A local energy with a node for a quartic single well

(a) A particle on the line has H = −d²/dx² + V with V = x⁴ + x³/4 − x/2 (ħ²/2m = 1). E₀ < E₁ < … are its levels. Bound the excited level E₁.
(b) As in (a), with V = x⁴ + x³/4 − 4x.

Bounds are rounded outwards (lower ones down, upper ones up). Gaps and percentages come from the rounded numbers as printed.

(a) Let ξ = P exp(−∫W dx) have one node. States that vanish at ξ's node form a subspace of codimension one, on which Barta's argument works on each side, so E₁ ≥ inf U with U = Hξ/ξ = V + W′ − W² + (2WP′ − P″)/P. W is chosen to cancel the pole, and primes mean d/dx.

Take P = x − 1/15 and W = 4x/3 − 4/45. Then
  2WP′ − P″ = 8x/3 − 8/45 = (8/3)(x − 1/15)
  V + W′ − W² = x⁴ + x³/4 − 16x²/9 − 71x/270 + 2684/2025
  U = x⁴ + x³/4 − 16x²/9 − 71x/270 + 8084/2025
  U − 25/8 = (x² + x/8 − 9/10)² + (19/2880)(x − 164/57)² + 17/6840 ≥ 0
so E₁ ≥ 25/8 > 3.12.

Upper bound. The eigenvalues of H on any two-dimensional subspace, its Ritz values, lie above E₀ and E₁ in turn. Take φ = e^(−5x²/6) and the orthogonal χ = xφ. Matrix elements are taken as (g, Hh) = ∫(g′h′ + Vgh). Averaging over the normalized φ², x is Gaussian with mean 0 and variance 3/10, so ⟨x⟩ = 0, ⟨x²⟩ = 3/10, ⟨x³⟩ = 0, ⟨x⁴⟩ = 27/100, ⟨x⁵⟩ = 0 and ⟨x⁶⟩ = 81/200. Then
  (φ, Hφ) = ⟨x⁴ + x³/4 + 25x²/9 − x/2⟩ = 27/100 + 5/6 = 331/300
  (φ, Hχ) = ⟨x⁵ + x⁴/4 + 25x³/9 − x²/2 − 5x/3⟩ = 27/400 − 3/20 = −33/400
  (χ, Hχ) = ⟨x⁶ + x⁵/4 + 25x⁴/9 − x³/2 − 10x²/3 + 1⟩ = 81/200 + 3/4 − 1 + 1 = 231/200
  ‖χ‖² = ⟨x²⟩ = 3/10
The Ritz values solve (E − 331/300)(E − 77/20) = 363/16000, so E₀ ≤ 743/300 − √((103/75)² + 363/16000) < 1.10 and E₁ ≤ 743/300 + √((103/75)² + 363/16000) < 3.86.

So 3.12 ≤ E₁ ≤ 3.86, a gap of 27% of the spacing E₁ − E₀ (2.76). Numerically (uncertified) E₁ ≈ 3.806. On the same scale the lower bound misses it by 25%, and the upper by 2.0%.

(b) Take P = x − 2/3 and W = 5x/3 − 10/9. Then
  2WP′ − P″ = 10x/3 − 20/9 = (10/3)(x − 2/3)
  V + W′ − W² = x⁴ + x³/4 − 25x²/9 − 8x/27 + 35/81
  U = x⁴ + x³/4 − 25x²/9 − 8x/27 + 305/81
  U − 5/3 = x⁴ + x³/4 − 25x²/9 − 8x/27 + 170/81 = (x² + x/8 − 7/5)² + (19/2880)(x + 232/57)² + 14/475 ≥ 0
so E₁ ≥ 5/3 > 1.66.

Take P = x − 13/20 and W = x²/2 + 13x/10 − 169/160. Then
  2WP′ − P″ = x² + 13x/5 − 169/80 = (x + 13/4)(x − 13/20)
  V + W′ − W² = 3x⁴/4 − 21x³/20 − 507x²/800 − 203x/800 + 4719/25600
  U = 3x⁴/4 − 21x³/20 − 507x²/800 + 597x/800 + 87919/25600
  U − 76/25 = (3/4)(x² − 7x/10 − 7/10)² + (39/800)(x + 3/26)² + 1743/66560 ≥ 0
so E₁ ≥ 76/25 = 3.04.

Upper bound. Take φ = e^(−(x − 1/2)²) and the orthogonal χ = (x − 1/2)φ. Averaging over the normalized φ², x is Gaussian with mean 1/2 and variance 1/4, so ⟨x⟩ = 1/2, ⟨x²⟩ = 1/2, ⟨x³⟩ = 1/2, ⟨x⁴⟩ = 5/8, ⟨x⁵⟩ = 13/16 and ⟨x⁶⟩ = 19/16. Then
  (φ, Hφ) = ⟨x⁴ + x³/4 + 4x² − 8x + 1⟩ = 5/8 + 1/8 + 2 − 4 + 1 = −1/4
  (φ, Hχ) = ⟨x⁵ − x⁴/4 + 31x³/8 − 10x² + 3x + 1/2⟩ = 13/16 − 5/32 + 31/16 − 5 + 3/2 + 1/2 = −13/32
  (χ, Hχ) = ⟨x⁶ − 3x⁵/4 + 4x⁴ − 191x³/16 + 6x² + x + 1/4⟩ = 19/16 − 39/64 + 5/2 − 191/32 + 3 + 1/2 + 1/4 = 55/64
  ‖χ‖² = ⟨x² − x + 1/4⟩ = 1/2 − 1/2 + 1/4 = 1/4
The Ritz values solve (E + 1/4)(E − 55/16) = 169/256, so E₀ ≤ 51/32 − √((59/32)² + 169/256) = 51/32 − √4157/32 < −0.42 and E₁ ≤ 51/32 + √((59/32)² + 169/256) = 51/32 + √4157/32 < 3.61.

So 3.04 ≤ E₁ ≤ 3.61, a gap of 14% of the spacing E₁ − E₀ (3.97). Numerically (uncertified) E₁ ≈ 3.486. On the same scale the lower bounds 1.66 and 3.04 miss it by 46% and 11%, and the upper by 3.1%.